Is Seidl's plan optimal for three electrons with a softened Coulomb repulsion?

On a continuous line, the unit cells from x = 0 to 6 have constant densities ρ = A 0.25, B 0.5, C 0.75, D 0.75, E 0.5, F 0.25. Pairs at distance d repel with w = 1/√(d² + 4). V is the least mean repulsion of any plan, a joint distribution of the 3 positions with density ρ.

Bounds on V are rounded outwards (lower ones down, upper ones up), and percentages come from the printed numbers. Numbers after “at least” are rounded down, and those after “within” up, as is the constant κ.

With ∫xρ = 9 and ∫x²ρ = 33.00, the mean d² of a pair is at most (33.00 − 81/3) = 6.00, which would need a fixed centre of mass. As w is falling and convex in d², V ≥ 0.948.

The running totals of ρ are 0.25, 0.75, 1.5, 2.25, 2.75, 3. Seidl's plan puts particles where they reach t, t + 1 and t + 2, for t uniform in (0, 1), moving linearly through
t | positions | repulsion, at the unrounded positions
0 | 0, 2.33, 3.67 | 0.981
0.25 | 1, 2.67, 4 | 1.077
0.5 | 1.5, 3, 4.5 | 1.077
0.75 | 2, 3.33, 5 | 1.077
1 | 2.33, 3.67, 6 | 0.981
Integrating over t gives V ≤ 1.052504. The plan would be optimal if w were convex in d, but w is concave below d ≈ 1.41. The tangent at d = 2.55 stays under w down to 0, and using it on that stretch makes w convex and gives V ≥ 1.029475. The two differ because neighbours come within 1.34.

A plan on cell centres becomes a continuous one, with the same distances, when all particles slide together across their cells. This one gives V ≤ 1.067:
probability | cells | d | repulsion, rounded
0.25 | ADD | 3, 3, 0 | 0.2774 + 0.2774 + 0.5000 = 1.0548
0.25 | BCE | 1, 3, 2 | 0.4472 + 0.2774 + 0.3536 = 1.0782
0.25 | BDE | 2, 3, 1 | 0.3536 + 0.2774 + 0.4472 = 1.0782
0.25 | CCF | 0, 3, 3 | 0.5000 + 0.2774 + 0.2774 = 1.0548

For a lower bound, take any plan and round each coordinate up or down at random, independently and without bias, to a mesh of spacing h. That adds a variance of h²/6 on average, so if w″ ≤ κ the repulsion rises by at most κh²/6 for each pair, or κh²/2 in all. Here w″ peaks at d² = 6, and κ = 0.0253 suffices. Whatever the plan, each cell's weight goes equally to its ends, giving node occupations m. So for any potential u on the nodes, the rounded plan costs at least the mesh bound, Σmu + min(repulsion − Σu), minimized over all their configurations. For h = 1, with an optimal u rounded:
x = 0, 1, 2, 3, 4, 5, 6: m = 0.125, 0.375, 0.625, 0.75, 0.625, 0.375, 0.125; u = 0, 0.13, 0.277, 0.301, 0.277, 0.13, 0
Rounded down, Σmu is 0.6695 and the minimum is 0.3697, with particles at 1, 3 and 5.

Finer meshes, with upper bounds from sliding plans across cells of side h (the best of which stands for V in gap/V), give
h | nodes | mesh bound | κh²/2, rounded up | V ≥ | V ≤ | gap/V | time
1 | 7 | 1.039 | 0.013 | 1.026 | 1.067 | 3.9% | 0.01 s
1/2 | 13 | 1.0464 | 0.0032 | 1.0432 | 1.0529 | 0.92% | 0.01 s
1/4 | 25 | 1.04804 | 0.00080 | 1.04724 | 1.04978 | 0.24% | 0.02 s
1/8 | 49 | 1.04858 | 0.00020 | 1.04838 | 1.04892 | 0.051% | 0.04 s
1/16 | 97 | 1.048669 | 0.000050 | 1.048619 | 1.048762 | 0.014% | 0.1 s
1/32 | 193 | 1.048701 | 0.000013 | 1.048688 | 1.048724 | 0.0034% | 1 s

In the finest mesh plan, particles can coincide, and the centre of mass has variance 0.19, against 0.31 in Seidl's. A particle's mean distance to its nearest neighbour, by its cell, is (uncertified)
cell | A | B | C | D | E | F
Seidl's plan | 2.00 | 1.50 | 1.36 | 1.36 | 1.50 | 2.00
mesh plan | 2.21 | 1.75 | 0.89 | 0.89 | 1.75 | 2.21

The best of these bounds are 1.048688 ≤ V ≤ 1.048724, so Seidl's plan is too high by at least 0.36%. Changing the range in w = 1/√(d² + s), and taking the better of the mesh h = 1/16 and the bounds from Seidl's plan:
s | V ≥ | V ≤ | Seidl's plan | which is
0.25 | 1.5432 | 1.5433 | 1.5433 | optimal, as the tangent at d = 0.64 leaves w unchanged at all its distances
1 | 1.3824 | 1.3825 | 1.3825 | optimal, as the tangent at d = 1.28 leaves w unchanged at all its distances
9 | 0.8096 | 0.8097 | 0.8185 | too high by at least 1.0%
36 | 0.46620 | 0.46622 | 0.46943 | too high by at least 0.68%